A semiclassical series with a proved remainder for a deep well on the line

(a) A particle on the line has H = −d²/dx² + V with V = g²F² and F = e^x + 1 − e^(−x) − e^(−2x) (ħ²/2m = 1). E₀ is its lowest energy. Enclose E₀ for every g > 0.
(b) As in (a), with F = 3e^x − 1 − e^(−x) − e^(−2x).

(a) Put y = e^(−x) > 0, so that y′ = −y.

If exp(−∫W) decays, E₀ lies between the extremes of the local energy U = V + W′ − W². With W = gF + W₁, U = g(F′ − 2FW₁) + A, where A = W₁′ − W₁². F grows while the corrections stay bounded, so the decay is assured.

Here F′ = 2y² + y + 1/y, which is 4 where F = 0. W₁ = −(2y² + 3y − 1)/(2(y + 1)²) makes the bracket equal to that everywhere, and A = −(4y⁴ + 10y³ − 7y² − 16y + 1)/(4(y + 1)⁴). Now
  (y + 1)⁴(A + 1) = 3y³/2 + 31y²/4 + 8y + 3/4 ≥ 0
  (y + 1)⁴(1/2 − A) = 3y⁴/2 + 9y³/2 + 5y²/4 − 2y + 3/4 = (y − 1/3)²(3y²/2 + 11y/2 + 19/4) + 5y/9 + 2/9 ≥ 0
so 4g − 1 ≤ E₀ ≤ 4g + 1/2.

At three couplings, the last bounds on E₀ and their gap as a share of the energy itself are
g | lower | upper | numerical (uncertified) | gap
1 | 3.00 | 4.50 | 4.17 | 36%
4 | 15.00 | 16.50 | 16.14 | 9.3%
16 | 63.00 | 64.50 | 64.13 | 2.3%

(b) Here F′ = 2y² + y + 3/y, which is 6 where F = 0. W₁ = −(2y² + 3y − 3)/(2(y² + 2y + 3)) makes the bracket equal to that everywhere, and A = −(4y⁴ + 10y³ − 39y² − 48y + 9)/(4(y² + 2y + 3)²). Now
  (y² + 2y + 3)²(A + 1) = 3y³/2 + 79y²/4 + 24y + 27/4 ≥ 0
  (y² + 2y + 3)²(1/2 − A) = 3y⁴/2 + 9y³/2 − 19y²/4 − 6y + 27/4 = (y − 1)²(3y²/2 + 15y/2 + 27/4) + 2y² ≥ 0
so 6g − 1 ≤ E₀ ≤ 6g + 1/2.

At three couplings, the last bounds on E₀ and their gap as a share of the energy itself are
g | lower | upper | numerical (uncertified) | gap
1/2 | 2.00 | 3.50 | 3.40 | 44%
2 | 11.00 | 12.50 | 12.43 | 12%
8 | 47.00 | 48.50 | 48.44 | 3.1%